Delsarte–Yudin bounds for 62 pure states on ℂP³ with the Gaussian core exp(−8r²)

N = 62 pure states of a system with 4 levels act as classical particles. Unit vectors x and y have the distance r = √(1 − |⟨x,y⟩|²). The energy E sums exp(−8r²) over all 1891 pairs, and E₀ is its minimum.

Bounds are rounded outwards (lower ones down, upper ones up). Gaps come from the printed bounds.

With t = |⟨x,y⟩|², a pair has f(t) = exp(8t − 8). The zonal polynomials of ℂP³ are P₁ = (4t − 1)/3, P₂ = (15t² − 10t + 1)/6, P₃ = (56t³ − 63t² + 18t − 1)/10, P₄ = (210t⁴ − 336t³ + 168t² − 28t + 1)/15, … By the addition theorem, each structure factor S_k = 1 + (1/31) Σ_pairs P_k(t) is a sum of squares. For h = Σ c_k P_k,
E = 1922 c₀ − 31 h(1) + Σ_pairs (f − h) + 31 Σ_(k≥1) c_k S_k,
so E₀ ≥ 1922 c₀ − 31 h(1) if h ≤ f and c₁, c₂, … ≥ 0.

Where should h touch f? The uniform moments are ⟨t^j⟩ = 1/4, 1/10, 1/20, 1/35, … If S₁ to S_m vanished, a particle's 61 partners would have Σ t^j = 62⟨t^j⟩ − 1 = 29/2, 26/5, 21/10, 27/35, … up to j = m. Rule m, the Gauss or Radau quadrature for these sums, puts w partners at each root t of a polynomial. As f's derivatives are nonnegative, its Hermite interpolant there is an h ≤ f. Each has c_k ≥ 0, and proves E₀ ≥ 31 Σ w f. The last column is the rule's own 1 + Σ w P_(m+1)(t), which no real configuration can make negative. All entries are calculated from the unrounded t and w.
m | polynomial | t (w) | f(t) | lower bound | S_(m+1)
1 | 122t − 29 | 0.238 (61) | 0.002247 | 4.24 | −4.4
2 | t(145t − 52) | 0 (20.57), 0.359 (40.43) | 0.0003355, 0.005910 | 7.62 | −1.3
3 | 345t² − 170t + 11 | 0.077 (32.06), 0.416 (28.94) | 0.0006192, 0.009364 | 9.016 | 1.4
At m = 4, the rule has a root outside (0, 1). Rule 3 has S₅ = 1.9, S₆ = 0.0023, S₇ = 1.2, S₈ = 1.2, S₉ = 0.87, and nothing negative up to k = 16, so by duality those degrees add nothing.

For an explicit h of degree 3, round the nodes to 0.1, 0.1, 0.4, 0.4 (doubled where h is tangent). Calculated unrounded and shown to 6 decimals, f's divided differences are
order 0: 0.000747, 0.000747, 0.00823, 0.00823
order 1: 0.005973, 0.024944, 0.065838
order 2: 0.063237, 0.136314
order 3: 0.243588
h = 0.000747 + 0.005973(t − 0.1) + 0.063237(t − 0.1)² + 0.243588(t − 0.1)²(t − 0.4)
= −0.000193 + 0.015248t − 0.082916t² + 0.243588t³
= 0.007507 + 0.048274 P₁ + 0.076448 P₂ + 0.043498 P₃.
Here f − h = (t − 0.1)²(t − 0.4)² f⁽⁴⁾(ξ)/24 ≥ 0, h(1) = 0.17573 and E₀ ≥ 8.98.

The best of 1000 numerical descents has, numerically, 62 inequivalent sites, with t from 7×10⁻⁶ to 0.515. Its verified energy gives 9.016 ≤ E₀ ≤ 9.368. Relative to the upper bound, the gap is 55% at degree 1, 19% at 2 and 3.8% at 3.

Of the remaining gap of 0.352, Σ (f − h) supplies 89.3% (all shares are uncertified, and from unrounded values). Here the trial's pairs are assigned to the relaxed optimum's nearest shell in t:
r | partners, relaxed | partners, trial | share of gap
0.764 | 28.9 | 28.1 | 51.8%
0.961 | 32.1 | 32.9 | 37.5%
The S_k supply 10.7%. Forbidding P_k at degree 3 adds the last column to the relative gap. A 0 means zero within the solvers' tolerance.
k | c_k | relaxed S_k | trial S_k | share of gap | loss
1 | 0.0492 | 0 | 0.00023 | 0.1% | 86%
2 | 0.0792 | 0 | 0.0022 | 1.6% | 51%
3 | 0.0439 | 0 | 0.023 | 9.0% | 15%

No slack term can exceed the gap, so a ground state has every r ≥ 0.29 (by interval bounds on the last f − h; the trial's least is 0.697) and S₁ ≤ 0.352/(31c₁) ≤ 0.24.